Diffusion coefficient of a lattice gas whose particles have two internal states

Each site of an infinite chain is empty (0) or holds one particle, in state X or Y. Strings of adjacent sites change at these rates:
X0 ⇌ 0X: 4 both ways
X0 ⇌ 0Y: 2 forward, 1 back
0X ⇌ Y0: 2 forward, 1 back
In equilibrium the sites are independent, and 0, X, Y have probabilities 1/2, 1/6, 1/3. Particles are conserved, so there is no gap: if nothing else is conserved, hydrodynamics predicts that a wave of small wave number k relaxes at the rate Dk². Bound the Green–Kubo coefficient D.

Bounds are rounded outwards (lower ones down, upper ones up). Percentages come from the printed bounds, and the one after “at least” is rounded down.

The density is 1/2, and the particle number's variance per site is χ = 1/4. By the Varadhan–Spohn formula, Dχ is the infimum of ΣPc(d + δG)². The sum is over the forward moves, of probability P, rate c and particle displacement d, and δG is the change in any weighted count G of local patterns. G = 0 gives Dχ ≤ (1/12)(4) + (1/12)(2) + (1/12)(2) = 2/3, so D ≤ 8/3.

Upper bounds. Let N count a pattern, with * for any site. Scaling one count optimally removes b²/A, where b = ΣPc·d·δG and A = ΣPc·δG². For G = N(XY) − N(YX), the flux Pc splits by (d, δG) as (−1, −1): 5/108, (−1, 0): 11/108, (−1, 1): 1/54, (1, −1): 1/54, (1, 0): 1/4, (1, 1): 7/36, (1, 2): 1/27. The distinct gains from a pattern of up to 3 sites that contains no 0, alone or less its mirror image:
G | b | A | D ≤
N(XY) | 5/36 | 19/108 | 2.229
N(XXY) | 5/216 | 31/972 | 2.600
N(XYY) | 5/108 | 61/972 | 2.531
N(XY) − N(YX) | 5/18 | 23/54 | 1.943
N(XXY) − N(YXX) | 5/108 | 16/243 | 2.537
N(XYY) − N(YYX) | 5/54 | 65/486 | 2.411
Together, N(XY) − N(YX), N(X*Y) − N(Y*X) and N(XXY) − N(YXX) have A = [[828,−360,30], [−360,1044,135], [30,135,128]]/1944 and b = (5/18, 0, 5/108). The weights −A⁻¹b = (−0.734, −0.214, −0.306) remove b·A⁻¹b, and give D ≤ 1.795.

Lower bounds. Take other reversible rates a, of either sign, on the same moves, such that forward minus backward rates in a window equal h(window less its last site) − h(window less its first). Then ΣPa·δG = 0 for every G, and Cauchy–Schwarz gives Dχ ≥ (ΣPad)²/Σ(Pa²/c).
With each rule padded to 2 sites, take a = −1 for X0→0X, 2 for X0→0Y, −2 for 0X→Y0. Then h = [X] + [Y], where brackets test a pattern. So Dχ ≥ (1/4)²/(17/48), and D ≥ 12/17.
With each rule padded to 4 sites, take a = 23 for 0X00→00X0, 9 for 0X0X→00XX, 9 for 0X0Y→00XY, 9 for XX00→X0X0, −5 for XX0X→X0XX, −5 for XX0Y→X0XY, 9 for YX00→Y0X0, −5 for YX0X→Y0XX, −5 for YX0Y→Y0XY, 14 for 0X00→00Y0, 22 for 0X0X→00YX, 22 for 0X0Y→00YY, 2 for XX00→X0Y0, 10 for XX0X→X0YX, 10 for XX0Y→X0YY, 2 for YX00→Y0Y0, 10 for YX0X→Y0YX, 10 for YX0Y→Y0YY, −14 for 00X0→0Y00, −2 for 00XX→0Y0X, −2 for 00XY→0Y0Y, −22 for X0X0→XY00, −10 for X0XX→XY0X, −10 for X0XY→XY0Y, −22 for Y0X0→YY00, −10 for Y0XX→YY0X, −10 for Y0XY→YY0Y. Then h = 37[*X*] − 26[*XX] − 26[*XY] + 7[*Y*] + 4[*YX] + 4[*YY] + 6[X*X] + 6[X*Y] − 26[XX*] + 20[XXX] + 20[XXY] + 4[XY*] − 10[XYX] − 10[XYY] + 6[Y*X] + 6[Y*Y] − 26[YX*] + 20[YXX] + 20[YXY] + 4[YY*] − 10[YYX] − 10[YYY]. So Dχ ≥ (11/4)²/(321/16), and D ≥ 484/321.

Optimizing over all patterns, or all such rates, within a window:
sites | independent choices of a | D ≥ | D ≤ | seconds
2 | 1 | 0.7058 | 1.943 | <0.01
3 | 1 | 0.7058 | 1.791 | 0.01
4 | 4 | 1.508 | 1.756 | 0.07
5 | 8 | 1.511 | 1.746 | 0.9
6 | 29 | 1.658 | – | 0.6

So 1.658 ≤ D ≤ 1.746, a width of 5.0% of the upper bound. The uncorrelated estimate G = 0 is too high by at least 52%. With the same rates at other densities (a on 5 sites, G on 4):
density | bound from G = 0 | D ≥ | D ≤
1/10 | 2.667 | 2.398 | 2.477
1/4 | 2.667 | 2.033 | 2.199
3/4 | 2.667 | 1.074 | 1.327
9/10 | 2.667 | 0.8460 | 1.069